Deep tunnelling of CD₃ in 3-methyloxetane

The CD₃ group of 3-methyloxetane (SMILES CC1COC1) turns about its C–C bond. In cm⁻¹, on 2π-periodic functions,

H = −2.95 d²/dφ² + V, V = 1091(1 − cos 3φ)/2 + 5(1 − cos 6φ)/2.

V was fitted to MP2/def2-TZVP energies along a relaxed scan, and F = 2.95 comes from the reduced moment of inertia; the rounded numbers define H.

The ground state, of energy E₀, has period 2π/3. The lowest level whose state gains a phase exp(2πi/3) over that angle lies higher by δ. Bound δ without subtracting two energies. All claims are about this model, not about experiment.

Bounds on E₀, δ and the integrals M and R are rounded outwards (lower ones down, upper ones up), but the tabulated q± and ψ± to the nearest. Ratios, percentages and bounds on δ come from the printed numbers.

Put θ = 3φ, let ψ be the ground state, and write M = ∫ψ² dθ and R = ∫ψ⁻² dθ over one period. Write the other state as fψ, with f(θ + 2π) = exp(2πi/3)f(θ). Then δ = min 26.55∫ψ²|f′|²/∫ψ²|f|². Over any period f changes by √3|f|, so by Cauchy–Schwarz 3|f|² ≤ R∫ψ²|f′|², and δ ≥ 79.65/(MR). Since 4·5 < 1091, V rises all the way from θ = 0 to π, and ψ falls. Now try f = 1 + (exp(2πi/3) − 1)t, with t(θ) = R⁻¹∫₀^θ ψ⁻². It has |f|² = 1 − 3t(1 − t), and ψ²t ≤ θ/R up to π, so ∫ψ²|f|² ≥ M − 3π²/R and δ ≤ 79.65/(MR − 3π²).

A rough E₀ is enough. With c = cos θ, exp(3.1c) has local energy 295.3545 − 463.195c + 250.1455c² ≥ 80.9, which is Barta's lower bound. The state cos^12(θ/2) has ⟨c⟩ = 12/13 and energy 26.55·12²/92 + 1091/26 + 5·25/(13·14) ≈ 41.56 + 41.96 + 0.69. So 80.9 ≤ E₀ ≤ 84.3.

Start at the barrier top with ψ = 1, ψ′ = 0, and follow ψ″ = qψ, q = (V − E₀)/26.55, into the well. By Sturm's comparison a larger q makes ψ larger. On 4 steps of 45°, use q₊ = (max V − 80.9)/26.55 or q₋ = (min V − 84.3)/26.55, with values of ψ± at each step's end:

θ | V | q₋ | q₊ | ψ₋ | ψ₊
180° to 135° | 1091.0 to 933.7 | 31.99 | 38.05 | 42.5 | 63.5
135° to 90° | 933.7 to 550.5 | 17.56 | 32.12 | 1340 | 5690
90° to 45° | 550.5 to 162.3 | 2.937 | 17.69 | 8630 | 181000
45° to 0° | 162.3 to 0.0 | −3.175 | 3.065 | held | 1190000

The first entries are cosh(5.656π/4) and cosh(6.168π/4). ψ₋ is held constant from the step on which it would turn down, since the true ψ keeps rising. Integrating exactly, M ≤ 2∫ψ₊² ≤ 6.91×10¹¹ and R ≤ 2∫ψ₋⁻² ≤ 0.354, which already proves δ ≥ 3.25×10⁻¹⁰ cm⁻¹. The table refines the steps, and its starred rows use 84.093 ≤ E₀ ≤ 84.095, from 13 plane waves and a Schur complement.

steps | M | R | δ | upper/lower | time
4 | [1.53×10⁸, 6.91×10¹¹] | [0.324, 0.354] | [3.25×10⁻¹⁰, 1.61×10⁻⁶] | 5000 | <1 ms
20 | [7.73×10⁹, 4.31×10¹⁰] | [0.3244, 0.3265] | [5.66×10⁻⁹, 3.18×10⁻⁸] | 5.6 | 2 ms
100 | [1.50×10¹⁰, 2.29×10¹⁰] | [0.32472, 0.32551] | [1.06×10⁻⁸, 1.64×10⁻⁸] | 1.55 | 8 ms
500 | [1.71×10¹⁰, 2.01×10¹⁰] | [0.32480, 0.32540] | [1.21×10⁻⁸, 1.44×10⁻⁸] | 1.19 | 40 ms
2500 | [1.75×10¹⁰, 1.96×10¹⁰] | [0.32481, 0.32538] | [1.24×10⁻⁸, 1.41×10⁻⁸] | 1.14 | 200 ms
2500* | [1.769×10¹⁰, 1.793×10¹⁰] | [0.3253358, 0.3253451] | [1.365×10⁻⁸, 1.384×10⁻⁸] | 1.014 | 200 ms
20000* | [1.7795×10¹⁰, 1.7826×10¹⁰] | [0.3253397, 0.3253412] | [1.3733×10⁻⁸, 1.3758×10⁻⁸] | 1.0018 | 1.4 s

At 2500 steps the rough E₀ accounts for 89% of ln(upper/lower). In the end E₀ is known to 0.002 cm⁻¹ and δ to 2.5×10⁻¹¹, or 0.18% of itself; subtraction would need both levels to 13 digits (uncertified, it gives 1.3746×10⁻⁸). Half a tunnelling period of the CD₃ group in 3-methyloxetane is about 0.0012 s. Mathieu's deep-well formula 159.3·√(2/π)·s^(3/4)·exp(−4√s), with s = 1091/26.55 ≈ 41.0923 and the term 5(1 − cos 6φ)/2 ignored, gives 1.51×10⁻⁸, or 1.10 times the lower bound.

Gaps and ratios use the printed bounds unless stated. Intermediate decimals and uncertified values are each rounded from full precision. The final bounds are the row with 20000 steps, and the worked staircase is the first row.